Freezing one spin at a time: a lower bound for an acyclic C₁₃H₁₅ cation in the Hubbard model

The neutral parent is C₁₃H₁₅, with the SMILES [CH2]C=C(C=C)C(=C)C=CC=C([CH2])[CH2]. Its 13 carbons, numbered in that order, have one π orbital each, and the 12 bonds are 1–2–3–4–5, 6–7, 8–9–10–11–12, 3–6, 6–8 and 11–13. The Hamiltonian is H = −t Σ hᵢⱼ + U Σ nᵢ↑nᵢ↓, where hᵢⱼ = Σσ (c†ᵢσ cⱼσ + h.c.) hops along a bond. Here t = 1 and U = 1, so energies are in units of t.

We bound E₀, the lowest energy of this finite lattice model with 12 π electrons, from below using only 13×13 matrices.

Bounds are rounded outwards (lower ones down, upper ones up), unless marked “about”. Gaps and percentages come from the printed numbers.

The Hückel levels are ±2.162, ±1.881, ±1.414, ±1, ±0.886 and 0 (three times), so 12 free electrons leave an open shell, with two in the three orbitals at 0. Minimizing the one-body part and the interaction separately gives about −14.69. From above, the best determinant found, with Sᶻ = 1, gives −12.144 and a matrix-product state of bond dimension 200 gives E₀ ≤ −12.350, a correlation energy of 0.206.

Every multiplet has a state with six electrons of each spin. Write H = H↑ + H↓, where H↑ has the up spins' one-body terms and half of the interaction. The down electrons don't move in H↑ (a Falicov–Kimball model), so its minimum is found by freezing them on six atoms, raising those by 0.5, and filling the lowest six levels. H↓ has the same minimum. There are 1,716 patterns, in 764 symmetry classes, and all were bounded in interval arithmetic in 0.07 s. These are the lowest eight and the highest two. A bond is cut if just one of its ends holds a frozen electron.

frozen on | equivalent patterns | bonds cut | moving electrons there | energy ≥
{1, 3, 5, 7, 8, 10} | 1 | 10 | 1.67 | −6.4093
{2, 7, 8, 10, 12, 13} | 2 | 9 | 1.70 | −6.3963
{2, 4, 8, 10, 12, 13} | 1 | 10 | 1.70 | −6.3927
{2, 6, 8, 10, 12, 13} | 2 | 9 | 1.74 | −6.3821
{1, 3, 5, 9, 12, 13} | 1 | 9 | 1.75 | −6.3687
{1, 3, 5, 6, 12, 13} | 1 | 8 | 1.76 | −6.3664
{6, 7, 8, 10, 12, 13} | 1 | 6 | 1.86 | −6.3565
{7, 8, 10, 11, 12, 13} | 1 | 4 | 1.86 | −6.3550
{1, 2, 4, 6, 9, 11} | 2 | 11 | not unique | −6.0358
{2, 3, 4, 6, 9, 11} | 1 | 9 | not unique | −6.0301

With {1, 3, 5, 7, 8, 10} frozen, the filled levels are −1.934, −1.749, −1.228, −0.781, −0.717 and 0, and the next is 0.414. Before rounding, the filled levels add up to the table's first energy, so E₀ ≥ 2×(−6.4093) = −12.8186. That closes 80% of the distance from −14.69 to the upper bound and leaves 227% of the correlation energy.

Nothing yet makes the frozen and the moving electrons share one density, as the two spins do at Sᶻ = 0 in any multiplet. Adding Σ wᵢ(nᵢ↑ − nᵢ↓) to H↑ and subtracting it from H↓ leaves H unchanged, and keeps the halves mirror images. A moving electron now pays wᵢ and a frozen one −wᵢ. The table gives mean densities per spin and atom for the pattern above, each rounded on its own, and tuned values of w, with w₁ = 0.

equivalent atoms | frozen | moving | trial state | w
1, 5 | 1 | 0.28 | 0.40 | 0
2, 4 | 0 | 0.60 | 0.48 | 0.05
3 | 1 | 0.32 | 0.38 | 0
6 | 0 | 0.58 | 0.49 | 0.04
7 | 1 | 0.22 | 0.46 | −0.04
8 | 1 | 0.28 | 0.47 | −0.01
9 | 0 | 0.59 | 0.49 | 0.05
10 | 1 | 0.29 | 0.47 | −0.01
11 | 0 | 0.51 | 0.50 | 0.05
12, 13 | 0 | 0.72 | 0.49 | −0.05

lowest patterns now | bonds cut | filled levels' sum ≥ | Σw over the pattern | energy ≥
{1, 3, 5, 9, 11, 12} | 9 | −6.2590 | 0.05 | −6.3090
{1, 5, 7, 8, 9, 11} | 8 | −6.2583 | 0.05 | −6.3083
{1, 3, 5, 7, 8, 11} | 11 | −6.3083 | 0 | −6.3083
{1, 3, 5, 8, 10, 11} | 10 | −6.2771 | 0.03 | −6.3071
{1, 4, 7, 8, 9, 11} | 9 | −6.2058 | 0.1 | −6.3058
{1, 3, 5, 8, 9, 11} | 10 | −6.2156 | 0.09 | −6.3056

So E₀ ≥ 2×(−6.3090) = −12.6180, and the gap shrinks by 43%, to 130% of the correlation energy. For other U and electron numbers N the same steps give:

U | N | a lowest pattern at w = 0 | bonds cut | E₀ ≥ | with tuned w | E₀ ≤ (determinant)
−4 | 12 | {1, 3, 5, 6, 9, 11} | 11 | −31.748 | −31.585 | −29.281
0.5 | 12 | {1, 3, 5, 7, 8, 10} | 10 | −13.703 | −13.602 | −13.405
2 | 12 | {1, 3, 5, 7, 8, 10} | 10 | −11.325 | −10.995 | −9.739
4 | 12 | {1, 3, 5, 7, 8, 10} | 10 | −9.196 | −8.768 | −6.411
8 | 12 | {1, 7, 8, 10, 12, 13} | 8 | −7.025 | −6.570 | −3.989
16 | 12 | {1, 7, 8, 10, 12, 13} | 8 | −5.522 | −5.076 | −2.780
1 | 10 | {1, 7, 10, 12, 13} | 6 | −13.456 | −12.891 | −12.652
1 | 14 | {2, 4, 6, 9, 11, 12, 13} | 10 | −11.819 | −11.618 | −11.144